Raising a lower bound with T1 and T2 operators, a few at a time: 8 electrons in 6 orbitals of Cu(CO)₆⁺ with its Cu–C12 bond stretched to 1.95 Å, in a state of higher spin

Cu(CO)₆⁺, octahedral at the metal, with its Cu–C12 bond stretched from 1.75 to 1.95 Å. Bond lengths in Å: C12–O13 1.15. We keep 8 electrons in 6 localized RHF/6-31G orbitals, and freeze the other 104. Filled in the mean field: 1 = sp(C12), 2 = πx(C12–O13), 3 = πy(C12–O13), 4 = dyz(Cu). Empty: 5 = πx*(C12–O13), 6 = πy*(C12–O13).

Let a_p and b_p remove an up and a down electron from orbital p, and E_pq = a_p†a_q + b_p†b_q. Then H = Σ h_pq E_pq + ½ Σ (pq|rs) (E_pq E_rs − δ_qr E_ps) is defined by these rounded integrals, with h_pq = h_qp and (pq|rs) = (qp|rs) = (rs|pq). Any others are set to zero. That can drop small repulsion integrals, apart from their mean field, which we add to h. With that and the rounding, this H is only a model of the active space. Energies are in millihartree.
h11 = −3654, h22 = −3686, h33 = −3687, h44 = −3106, h55 = −3340, h66 = −3334, h25 = 31, h34 = 8, h36 = 32, h46 = 35
(11|11) = 659, (11|22) = 376, (11|33) = 376, (11|44) = 329, (11|55) = 513, (11|66) = 513, (22|22) = 626, (22|33) = 573, (22|44) = 190, (22|55) = 527, (22|66) = 492, (33|33) = 626, (33|44) = 191, (33|55) = 492, (33|66) = 527, (44|44) = 913, (44|55) = 245, (44|66) = 247, (55|55) = 570, (55|66) = 523, (66|66) = 570
(12|12) = 22, (13|13) = 22, (14|14) = 4, (15|15) = 74, (16|16) = 74, (23|23) = 26, (25|25) = 153, (26|26) = 14, (35|35) = 14, (36|36) = 153, (46|46) = 10, (56|56) = 24
(11|25) = 115, (11|34) = −10, (11|36) = 115, (11|46) = −17, (22|25) = −115, (22|34) = 5, (22|36) = −98, (22|46) = −22, (33|25) = −98, (33|34) = 6, (33|36) = −115, (33|46) = −25, (44|25) = 40, (44|34) = 11, (44|36) = 41, (44|46) = 70, (55|25) = 19, (55|34) = −3, (55|36) = 11, (55|46) = −21, (66|25) = 11, (66|34) = −3, (66|36) = 19, (66|46) = −25
(12|15) = 39, (13|14) = −6, (13|16) = 39, (14|16) = −11, (23|26) = −8, (23|35) = −8, (23|56) = 18, (25|34) = −8, (25|36) = 124, (26|35) = 14, (26|56) = 4, (34|36) = −10, (34|46) = 2, (35|56) = 4, (45|56) = −2

Here we take a higher spin than the mean field has, and keep the same orbitals and geometry.

E₀ is the lowest energy of this finite-basis H for N↑ = 5 up and N↓ = 3 down electrons. Write u_p = a_p†a_p and d_p = b_p†b_p for the occupations. ⟨H⟩ is linear in the moments, the expectation values of normal-ordered products, which make up the reduced density matrices (RDMs). As H is real, we can take the state to be real, so that a product and its adjoint have the same moment. Minimizing ⟨H⟩ over all values of the moments that meet a chosen set of necessary conditions is a semidefinite program, and gives a lower bound (the variational 2-RDM method, or bootstrap).

The N-representability conditions that we impose are:
- Sum rules: ⟨(N↑ − 5)X⟩ = ⟨(N↓ − 3)X⟩ = 0, where X is 1, a_p†a_q or b_p†b_q.
- The square O†O has ⟨O†O⟩ ≥ 0 for every real combination O of the operators in a chosen basis, so that their moment matrix ⟨A†B⟩ is positive semidefinite. It has a block for each way of changing N↑ and N↓: a†a (with b†b and 1), a†b, b†a, aa, ba, bb, a†a†, a†b†, b†b†, a, b, a† and b†. Complete blocks give the P (pair), Q (hole pair) and G (particle–hole) conditions.

For a cubic operator O, the three-body terms cancel in the anticommutator {O†, O} = O†O + OO†, which we take as its square. So ⟨{O†, O}⟩ ≥ 0 is one more condition on the same moments (Erdahl). Cubic operators in the basis get blocks of their own, with entries ⟨{A†, B}⟩. The blocks are a†aa (with b†ba), b†bb (with a†ba), a†bb and b†aa, which if complete give the T2 condition, and aaa, baa, bba and bbb, which give T1. As in the T2′ condition, blocks a†aa and b†bb can also take linear operators L′ and L″, through ⟨(O + L′)†(O + L′) + (O + L″)(O + L″)†⟩ ≥ 0. We still write this as ⟨{O†, O}⟩, counting L′ and L″ among O's terms and marking them, as in a1′ and a1″.

This H is small enough to diagonalize, so we do that first. To make a trial state, we take the main kets of the exact lowest state, and optimize and round their amplitudes. This trial state, which we don't normalize, gives an upper bound. In its kets, pq creates the singlet pair a_p†b_q† + a_q†b_p†, pp creates a_p†b_p†, and a lone p creates a_p†.
ψ = 200|11 22 44 3 6⟩ + 188|11 33 44 2 5⟩ − 21|11 25 44 3 6⟩ − 20|11 36 44 2 5⟩ − 18|11 44 55 3 6⟩ − 17|11 44 66 2 5⟩ − 17|22 44 55 3 6⟩ − 16|33 44 66 2 5⟩ + 15|11 22 33 4 6⟩ − 2|11 22 66 3 4⟩ − |11 25 33 4 6⟩ − |11 25 66 3 4⟩ − |11 33 55 4 6⟩
Its energy is U ≈ −17235.489, and its correlation energy, counted from the determinant of its most occupied natural orbitals, is 35. The orbitals hold 1.99, 1.51, 1.45, 2.00, 0.49 and 0.56 electrons. By the gap we mean U minus the lower bound, and by a gain or loss a rise or fall of the lower bound. We also use E₀ to judge our progress and decide when to stop.

We start with every linear and quadratic operator in the basis. The bound is then −17240.84.

At each step we look for single operators or small groups that would rule out the current minimizer, and shortlist them, mainly by cheap estimates that use ψ. We try each candidate by solving again, and keep the one that raises the bound most per operator. Those that we show or work through are picked afterwards: the winner, and a sample that favours large gains and violations. Choices are made before rounding, and ties or very near ties are broken arbitrarily. Gains, losses and computed bounds follow from the rounded gaps, so a very small gain or loss shows as zero. Moments, matrix entries, weights and other diagnostics are each rounded from unrounded values, so they can disagree in the last digits, or show as zero when small. Numbers are computed in floating point unless they are called proved. Proved bounds are rounded outwards, and the windows between them come from the printed numbers, as do percentages. By the minimizer we mean the optimal moments, taken near their analytic centre if they aren't unique.

The dual solution is a certificate: it writes ⟨H⟩ as the bound plus nonnegative terms, such as weighted squares. A term's slack is its value in ψ, so the slacks add up to the gap and show where the bound, or ψ, falls short. In a tight certificate, an operator's square can therefore have a large weight only if the operator nearly annihilates ψ. A certificate's split into squares isn't unique, so squares that we quote in different places can come from different splits. In tables, O combines the new operators, and perhaps some already in the basis, so that its square has a negative average at the minimizer.

Step 1. The gap is 5.35. We try 14 candidates, and show 8.
Terms with most slack, taking at most one from each block: the square of a3†a6 + 0.99 a2†a5 + 0.68 b2†b5 + 0.89 + … with weight 279 has 2.8.
add | O | ⟨{O†, O}⟩ | in ψ | gain
b3†b5a2, b3†b2a5, b6†b2a2, b6†b2a5, b6†b5a5 | b6†b5a5 + 0.3 b3†b2a5 − 0.2 b3†b5a2 + 0.1 b6†b2a2 + 0.1 b6†b2a5 | −0.0030 | 0.0043 | 0.14
a2†b1a1, a2†b6a6, a5†b6a6, b2†b6b3, b5†b6b3 | b5†b6b3 + 0.3 b2†b6b3 + 0.2 a2†b1a1 + 0.2 a2†b6a6 + 0.2 a5†b6a6 | −0.0091 | 0.0075 | 0.78
a2†b1a1, a2†b6a6, b2†b6b3, b5†b6b3 | b5†b6b3 + 0.2 a2†b1a1 + 0.1 a2†b6a6 + 0.1 b2†b6b3 | −0.0072 | 0.0062 | 0.63
b2b1a1, b5b1a1, b5b2a2, b6b3a2, b6b5a6 | b5b1a1 − 0.8 b5b2a2 − 0.4 b6b3a2 + 0.1 b2b1a1 − 0.1 b6b5a6 | −0.011 | 0.0016 | 1.29
b2b1a1, b5b1a1, b5b2a2, b6b5a6 | b5b1a1 − b5b2a2 + 0.1 b2b1a1 − 0.1 b6b5a6 | −0.011 | 0.0003 | 0.99
b3b1a1, b6b1a1, b5b2a3, b6b3a3, b6b5a5 | b6b1a1 − 0.8 b6b3a3 − 0.5 b5b2a3 + 0.1 b3b1a1 + 0.1 b6b5a5 | −0.011 | 0.0023 | 1.23
b3b1a1, b6b1a1, b6b3a3, b6b5a5 | b6b1a1 − b6b3a3 + 0.1 b3b1a1 + 0.1 b6b5a5 | −0.010 | 0.0003 | 0.88
b5b2a1, b2b1a2, b5b1a2, b2b1a5, b5b1a5 | b5b2a1 + 0.8 b5b1a2 + 0.7 b5b1a5 + 0.5 b2b1a5 + 0.2 b2b1a2 | −0.019 | 0.0033 | 1.04
We keep b2b1a1, b5b1a1, b5b2a2, b6b3a2 and b6b5a6. To see why b5b1a1 and b2b1a1 go together, note that b5b1a1|11 25 44 3 6⟩ = b2b1a1|11 22 44 3 6⟩. These kets have amplitudes −21 and 200 in ψ, so they cancel in b5b1a1 + 0.1 b2b1a1. Its square averages to 0.0085 in ψ, against 0.013 for b5b1a1 alone. The new certificate has b2b1a1 in the square of b5b1a1 − 0.91 b5b2a2 − 0.36 b6b3a2 + 0.1 b2b1a1 + …, with weight 145, and its cross terms with b2b1a1 supply 30 of the coefficient 152 of ⟨d1b2†b5⟩ in ⟨H⟩.

Step 2. The gap is 4.06. We try 19 candidates, and show 6.
Slack in each block or other part of the certificate, leaving out any that rounds to zero: a†a 2.94, a†b 0.12, bb 0.05, a†b† 0.77, b†b† 0.01, bba 0.17.
(a) The minimizer has ⟨d3⟩ = 0.51 (0.46 in ψ). For A = b6b3a1 and B = b6b1a6,
⟨{A†, A}⟩ = 1 − ⟨u1⟩ − ⟨d3⟩ − ⟨d6⟩ + ⟨u1d3⟩ + ⟨u1d6⟩ + ⟨d3d6⟩ = 0.0012
⟨{A†, B}⟩ = ⟨a1†b3†b1a6⟩ = −0.0088, ⟨{B†, B}⟩ = 1 − ⟨u6⟩ − ⟨d1⟩ − ⟨d6⟩ + ⟨u6d1⟩ + ⟨u6d6⟩ + ⟨d1d6⟩ = 0.027
So O = A + 0.3B has ⟨{O†, O}⟩ = −0.0017, against 0.0040 in ψ.
Adding b6b3a1 and b6b1a6 gains 0.04, though neither helps alone.
(b) The minimizer has ⟨d3⟩ = 0.51 (0.46 in ψ). For A = b6b3a2, B = b5b1a1, C = b6b5a6 and D = b6b2a6,
⟨{A†, A}⟩ = 1 − ⟨u2⟩ − ⟨d3⟩ − ⟨d6⟩ + ⟨u2d3⟩ + ⟨u2d6⟩ + ⟨d3d6⟩ = 0.01052
⟨{A†, B}⟩ = 0, ⟨{B†, B}⟩ = 1 − ⟨u1⟩ − ⟨d1⟩ − ⟨d5⟩ + ⟨u1d1⟩ + ⟨u1d5⟩ + ⟨d1d5⟩ = 0.0129
⟨{A†, C}⟩ = ⟨a2†b3†b5a6⟩ = −0.0406, ⟨{B†, C}⟩ = −⟨a1†b1†b6a6⟩ = 0.0436, ⟨{C†, C}⟩ = 1 − ⟨u6⟩ − ⟨d5⟩ − ⟨d6⟩ + ⟨u6d5⟩ + ⟨u6d6⟩ + ⟨d5d6⟩ = 0.459
⟨{A†, D}⟩ = ⟨a2†b3†b2a6⟩ = −0.0505, ⟨{B†, D}⟩ = 0, ⟨{C†, D}⟩ = −⟨b2†b5⟩ + ⟨u6b2†b5⟩ + ⟨d6b2†b5⟩ = −0.001, ⟨{D†, D}⟩ = 1 − ⟨u6⟩ − ⟨d2⟩ − ⟨d6⟩ + ⟨u6d2⟩ + ⟨u6d6⟩ + ⟨d2d6⟩ = 0.430
So O = A − 0.4B + 0.13C + 0.12D has ⟨{O†, O}⟩ = −0.00071, against 0.0019 in ψ.
Adding b6b2a6 gains 0.26.
Gains from other candidates: b5b3a3 → 0.03; b5b2a5 → 0.18; b6b3a5 → 0.23; b3b2a6 → 0.09.
We keep b6b2a6, which takes three electrons from πx(C12–O13) and πy*(C12–O13). Note that (b6b3a2)†|11 25 44 3 6⟩ = (b6b2a6)†|11 33 44 2 5⟩. These kets have amplitudes −21 and 188 in ψ, so they cancel in the adjoint of b6b3a2 + 0.11 b6b2a6. Its square averages to 0.0074 in ψ, against 0.013 for b6b3a2 alone. The new certificate has b6b2a6 in the square of b5b1a1 − 0.72 b5b2a2 − 0.62 b6b3a2 − 0.15 b6b5a6 − 0.08 b6b2a6 + …, with weight 150, and its cross terms with b6b2a6 supply 3.6 of the coefficient 22 of ⟨u6b2†b5⟩ in ⟨H⟩.

Step 3. The gap is 3.80. We try 34 candidates, and show 7.
Gains from some candidates: b3b1a1, b6b1a1 and b6b3a3 → 0.02; b6b1a1, b6b3a3 and b6b5a5 → 0.02; b2b1a2, b2b1a5 and b5b1a5 → 0.03; b5b2a5 → 0.11; b3b2a6 → 0.04; b5b3a6 → 0.01; b5b3b2, b5b4b2 and b6b4b3 → 0.01.
A larger group can help where its members can't. So when progress is slow, we may also add many of a block's operators at once, and repeatedly drop those that the certificate needs least. Of the groups along the way that are small enough for one step (never over 14) and keep over 15% of the gain that the pruning starts with, we take the one that gains most per operator. Blocks that are hardly violated or lack fewer than four operators are left out. A dash means that the operators added gain too little to be worth pruning, or that pruning left no such group. In blocks a†aa, b†bb, a†bb and bba the pruning starts from only 64 of the missing operators.
block | lowest eigenvalue if complete | missing operators | gain from all | group left by pruning | its gain | per operator
a†aa | −0.0078 | 318 | 2.63 | u1a5, a3†a6a5, a6†a5a3, u6a5, d2a5, b2†b5a5, d3a5, b3†b6a5, b5†b2a2, b5†b2a5, b6†b2a3, b6†b3a5, a5′, a2″ | 0.46 | 0.033
b†bb | −0.013 | 318 | 3.71 | a5†b1a1, a5†b2a2, u5b2, a6†b2a3, d1b2, d2b5, d3b2, b3†b6b2, b6†b3b2, b5′ | 0.71 | 0.071
a†bb | −0.0051 | 90 | 0.48 | a1†b3b1, a2†b3b2, a2†b6b2, a2†b5b3, a2†b6b5, a3†b6b3, a5†b3b2, a5†b6b2, a5†b5b3, a5†b6b5 | 0.15 | 0.015
bba | −0.0058 | 84 | 1.73 | b3b1a1, b6b1a1, b3b2a2, b5b3a2, b6b5a2, b5b2a3, b5b3a5, b6b5a5 | 0.73 | 0.091
bbb | −0.00062 | 20 | 0.05 | – | – | –
We keep b5b2a5, which takes three electrons from πx(C12–O13) and πx*(C12–O13).

Step 4. The gap is 3.69. We try 34 candidates, and show 8.
Terms with most slack: the square of a2†a5 + 0.98 a3†a6 + 0.78 b3†b6 + 1.14 + … with weight 264 has 2.7.
(a) The minimizer has ⟨u3d1⟩ = 0.92 (0.98 in ψ). For A = b6b1a3, B = b6b1a6, C = b6b3a1 and D = b3b1a3,
⟨{A†, A}⟩ = 1 − ⟨u3⟩ − ⟨d1⟩ − ⟨d6⟩ + ⟨u3d1⟩ + ⟨u3d6⟩ + ⟨d1d6⟩ = 0.0030
⟨{A†, B}⟩ = −⟨a3†a6⟩ + ⟨d1a3†a6⟩ + ⟨d6a3†a6⟩ = −0.0032, ⟨{B†, B}⟩ = 1 − ⟨u6⟩ − ⟨d1⟩ − ⟨d6⟩ + ⟨u6d1⟩ + ⟨u6d6⟩ + ⟨d1d6⟩ = 0.024
⟨{A†, C}⟩ = ⟨a1†b3†b1a3⟩ = 0.0002, ⟨{B†, C}⟩ = ⟨a1†b3†b1a6⟩ = −0.008, ⟨{C†, C}⟩ = 1 − ⟨u1⟩ − ⟨d3⟩ − ⟨d6⟩ + ⟨u1d3⟩ + ⟨u1d6⟩ + ⟨d3d6⟩ = 0.004
⟨{A†, D}⟩ = −⟨b3†b6⟩ + ⟨u3b3†b6⟩ + ⟨d1b3†b6⟩ = −0.042, ⟨{B†, D}⟩ = ⟨a3†b3†b6a6⟩ = −0.053, ⟨{C†, D}⟩ = −⟨a1†b6†b1a3⟩ = 0.001, ⟨{D†, D}⟩ = 1 − ⟨u3⟩ − ⟨d1⟩ − ⟨d3⟩ + ⟨u3d1⟩ + ⟨u3d3⟩ + ⟨d1d3⟩ = 0.44
So O = A + 0.5B + 0.4C + 0.2D has ⟨{O†, O}⟩ = −0.0062, against 0.0017 in ψ.
Adding b6b3a1, b3b1a3, b6b1a3 and b6b1a6 gains 0.44.
(b) The minimizer has ⟨d3⟩ = 0.50 (0.46 in ψ) and ⟨d2⟩ = 0.535 (0.522 in ψ). For A = b5b3b2 and B = b6b5b2,
⟨{A†, A}⟩ = 1 − ⟨d2⟩ − ⟨d3⟩ − ⟨d5⟩ + ⟨d2d3⟩ + ⟨d2d5⟩ + ⟨d3d5⟩ = 0.00319
⟨{A†, B}⟩ = ⟨b3†b6⟩ − ⟨d2b3†b6⟩ − ⟨d5b3†b6⟩ = −0.0386, ⟨{B†, B}⟩ = 1 − ⟨d2⟩ − ⟨d5⟩ − ⟨d6⟩ + ⟨d2d5⟩ + ⟨d2d6⟩ + ⟨d5d6⟩ = 0.441
So O = A + 0.09B has ⟨{O†, O}⟩ = −0.00019, against 0.0046 in ψ.
Adding b5b3b2 and b6b5b2 gains 0.00.
Gains from other candidates: b5b3a1, b3b1a2 and b5b1a6 → 0.03; b3b1a3, b6b1a3 and b6b1a6 → 0.18; b5b3a3 → 0.05; b3b2a6 → 0.04; b5b3a6 → 0.03; b5b2b1, b4b3b1, b6b3b1 and b6b4b1 → 0.01.
We keep b6b3a1, b3b1a3, b6b1a3 and b6b1a6. Note that b6b1a3|11 36 44 2 5⟩ = b3b1a3|11 33 44 2 5⟩. These kets have amplitudes −20 and 188 in ψ, so they cancel in b6b1a3 + 0.11 b3b1a3. Its square averages to 0.000039 in ψ, against 0.0052 for b6b1a3 alone. The new certificate has b3b1a3 in the square of b6b1a3 + 0.84 b6b3a1 + 0.59 b6b1a6 + 0.16 b3b1a3, with weight 75, and its cross terms with b3b1a3 supply 24 of the coefficient 152 of ⟨d1b3†b6⟩ in ⟨H⟩.

Step 5. The gap is 3.25. We try 29 candidates, and show 9.
(a) The minimizer has ⟨d3⟩ = 0.491 (0.462 in ψ) and ⟨d2⟩ = 0.545 (0.522 in ψ). For A = b6b3a1, B = b5b2a1, C = b6b1a6 and D = b3b1a3,
⟨{A†, A}⟩ = 1 − ⟨u1⟩ − ⟨d3⟩ − ⟨d6⟩ + ⟨u1d3⟩ + ⟨u1d6⟩ + ⟨d3d6⟩ = 0.00417
⟨{A†, B}⟩ = ⟨b2†b5†b6b3⟩ = 0.00301, ⟨{B†, B}⟩ = 1 − ⟨u1⟩ − ⟨d2⟩ − ⟨d5⟩ + ⟨u1d2⟩ + ⟨u1d5⟩ + ⟨d2d5⟩ = 0.0037
⟨{A†, C}⟩ = ⟨a1†b3†b1a6⟩ = −0.00732, ⟨{B†, C}⟩ = 0, ⟨{C†, C}⟩ = 1 − ⟨u6⟩ − ⟨d1⟩ − ⟨d6⟩ + ⟨u6d1⟩ + ⟨u6d6⟩ + ⟨d1d6⟩ = 0.0266
⟨{A†, D}⟩ = −⟨a1†b6†b1a3⟩ = 0.0013, ⟨{B†, D}⟩ = 0, ⟨{C†, D}⟩ = ⟨a3†b3†b6a6⟩ = −0.049, ⟨{D†, D}⟩ = 1 − ⟨u3⟩ − ⟨d1⟩ − ⟨d3⟩ + ⟨u3d1⟩ + ⟨u3d3⟩ + ⟨d1d3⟩ = 0.43
So O = A − 0.7B + 0.3C + 0.03D has ⟨{O†, O}⟩ = −0.00065, against 0.00044 in ψ.
Adding b5b2a1 gains 0.13.
(b) The minimizer has ⟨d3⟩ = 0.491 (0.462 in ψ) and ⟨d2⟩ = 0.545 (0.522 in ψ). For A = b6b4b2 and B = b5b4b3,
⟨{A†, A}⟩ = 1 − ⟨d2⟩ − ⟨d4⟩ − ⟨d6⟩ + ⟨d2d4⟩ + ⟨d2d6⟩ + ⟨d4d6⟩ = 0.00173
⟨{A†, B}⟩ = ⟨b2†b6†b5b3⟩ = −0.00212, ⟨{B†, B}⟩ = 1 − ⟨d3⟩ − ⟨d4⟩ − ⟨d5⟩ + ⟨d3d4⟩ + ⟨d3d5⟩ + ⟨d4d5⟩ = 0.00232
So O = A + 0.9B has ⟨{O†, O}⟩ = −0.00021, against 0.000008 in ψ.
Adding b6b4b2 and b5b4b3 gains 0.01.
Gains from other candidates: b5b2a1, b2b1a2 and b5b1a5 → 0.26; b5b2a1 and b5b1a5 → 0.24; b5b2a1, b5b1a5 and b3b1a6 → 0.26; b6b2a3 → 0.02; b3b2a6 → 0.03; b5b3a6 → 0.03; b3b2b1, b4b2b1 and b6b5b1 → 0.03.
We keep b5b2a1, which takes three electrons from sp(C12), πx(C12–O13) and πx*(C12–O13).

Step 6. The gap is 3.12. We try 28 candidates, and show 8.
(a) The minimizer has ⟨d2⟩ = 0.544 (0.522 in ψ) and ⟨d3⟩ = 0.491 (0.462 in ψ). For A = b5b2a1, B = b6b3a1, C = b5b1a5 and D = b6b1a6,
⟨{A†, A}⟩ = 1 − ⟨u1⟩ − ⟨d2⟩ − ⟨d5⟩ + ⟨u1d2⟩ + ⟨u1d5⟩ + ⟨d2d5⟩ = 0.00383
⟨{A†, B}⟩ = ⟨b2†b5†b6b3⟩ = 0.00248, ⟨{B†, B}⟩ = 1 − ⟨u1⟩ − ⟨d3⟩ − ⟨d6⟩ + ⟨u1d3⟩ + ⟨u1d6⟩ + ⟨d3d6⟩ = 0.0043
⟨{A†, C}⟩ = ⟨a1†b2†b1a5⟩ = −0.0090, ⟨{B†, C}⟩ = 0, ⟨{C†, C}⟩ = 1 − ⟨u5⟩ − ⟨d1⟩ − ⟨d5⟩ + ⟨u5d1⟩ + ⟨u5d5⟩ + ⟨d1d5⟩ = 0.0289
⟨{A†, D}⟩ = 0, ⟨{B†, D}⟩ = ⟨a1†b3†b1a6⟩ = −0.0063, ⟨{C†, D}⟩ = ⟨a5†b5†b6a6⟩ = 0.0001, ⟨{D†, D}⟩ = 1 − ⟨u6⟩ − ⟨d1⟩ − ⟨d6⟩ + ⟨u6d1⟩ + ⟨u6d6⟩ + ⟨d1d6⟩ = 0.026
So O = A − 0.7B + 0.3C − 0.2D has ⟨{O†, O}⟩ = −0.0011, against 0.00074 in ψ.
Adding b5b1a5 gains 0.11.
(b) The minimizer has ⟨u5d4⟩ = 0.489 (0.481 in ψ) and ⟨u5d6⟩ = 0.016 (0.012 in ψ). For A = a5†b6b4 and B = a2†b4b3,
⟨{A†, A}⟩ = ⟨u5⟩ − ⟨u5d4⟩ − ⟨u5d6⟩ + ⟨d4d6⟩ = 0.00007
⟨{A†, B}⟩ = ⟨a2†b6†b3a5⟩ = 0.00154, ⟨{B†, B}⟩ = ⟨u2⟩ − ⟨u2d3⟩ − ⟨u2d4⟩ + ⟨d3d4⟩ = 0.0054
So O = A − 0.3B has ⟨{O†, O}⟩ = −0.00037, against 0.000008 in ψ.
Adding a2†b4b3 and a5†b6b4 gains 0.01.
Gains from other candidates: b2b1a2, b2b1a5 and b5b1a5 → 0.17; b6b2a3 → 0.02; b6b5a3 → 0.02; b6b3a5 → 0.01; b3b1a6 → 0.04; b4b3b2, b6b5b3 and b6b5b4 → 0.03.
We keep b5b1a5, which takes three electrons from sp(C12) and πx*(C12–O13). The new certificate has b5b1a5 in the square of b6b3a1 + 0.93 b6b1a3 − 0.9 b5b2a1 − 0.24 b5b1a5 + …, with weight 68, and its cross terms with b5b1a5 supply 30 of the coefficient 78 of ⟨a1†b2†b1a5⟩ in ⟨H⟩.

With 13 operators added, the bound is −17238.50 and the gap is 3.01. We stop here, after trying one more step and undoing it, because its best candidate, b3b1a1, b6b1a1, b2b1a2, b5b1a2, b3b2a2, b5b3a2, b6b5a2, b3b2a3, b5b2a3, b6b2a3, b6b3a3, b6b5a3, b5b3a5 and b6b5a5, found by adding many operators at once and pruning them, would gain 0.54, which is only 0.039 per operator.

Gains from completing one block: a†aa → 2.28; b†bb → 2.93; a†bb → 0.26; b†aa → 0.00; aaa → 0.00; baa → 0.00; bba → 0.94; bbb → 0.07.
Completing every cubic block would leave a gap of 0.078.

The sum-of-squares certificate for the conditions that we chose, rounded to rational numbers and verified in exact arithmetic, proves E₀ ≥ −17238.51. These are some of its main squares:
weight | operator | slack
410 | a1†b1† + 0.43 a2†b2† + 0.25 a3†b3† + 0.14 a5†b5† + … | 0.04
268 | a2†a5 + 0.9 a3†a6 + 0.76 b2†b5 + 1.22 + … | 2.56
144 | a3†b2† − 0.35 a3†b5† + 0.28 a2†b3† − 0.2 a6†b2† + … | 0.03
78 | b3†b6 + 0.88 a4†a6 − 0.46 b2†b5 − 0.41 d2 + … | 0.07
131 | b5b1a1 − 0.79 b6b3a2 − 0.69 b5b2a2 + 0.32 b5b2a5 + … | 0.04
68 | b6b3a1 + 0.93 b6b1a3 − 0.9 b5b2a1 + 0.58 b6b1a6 + … | 0.03
Since a4†a6 puts an electron into the nearly full dyz(Cu), it nearly annihilates ψ, and its square averages to about 0 there.

With the trial state, we have proved −17238.51 ≤ E₀ ≤ −17235.48, a window of 3.03, or 8.7% of ψ's correlation energy. Our earlier diagonalization gave E₀ ≈ −17235.57, so the lower bound is off by 2.94 and the upper by 0.09.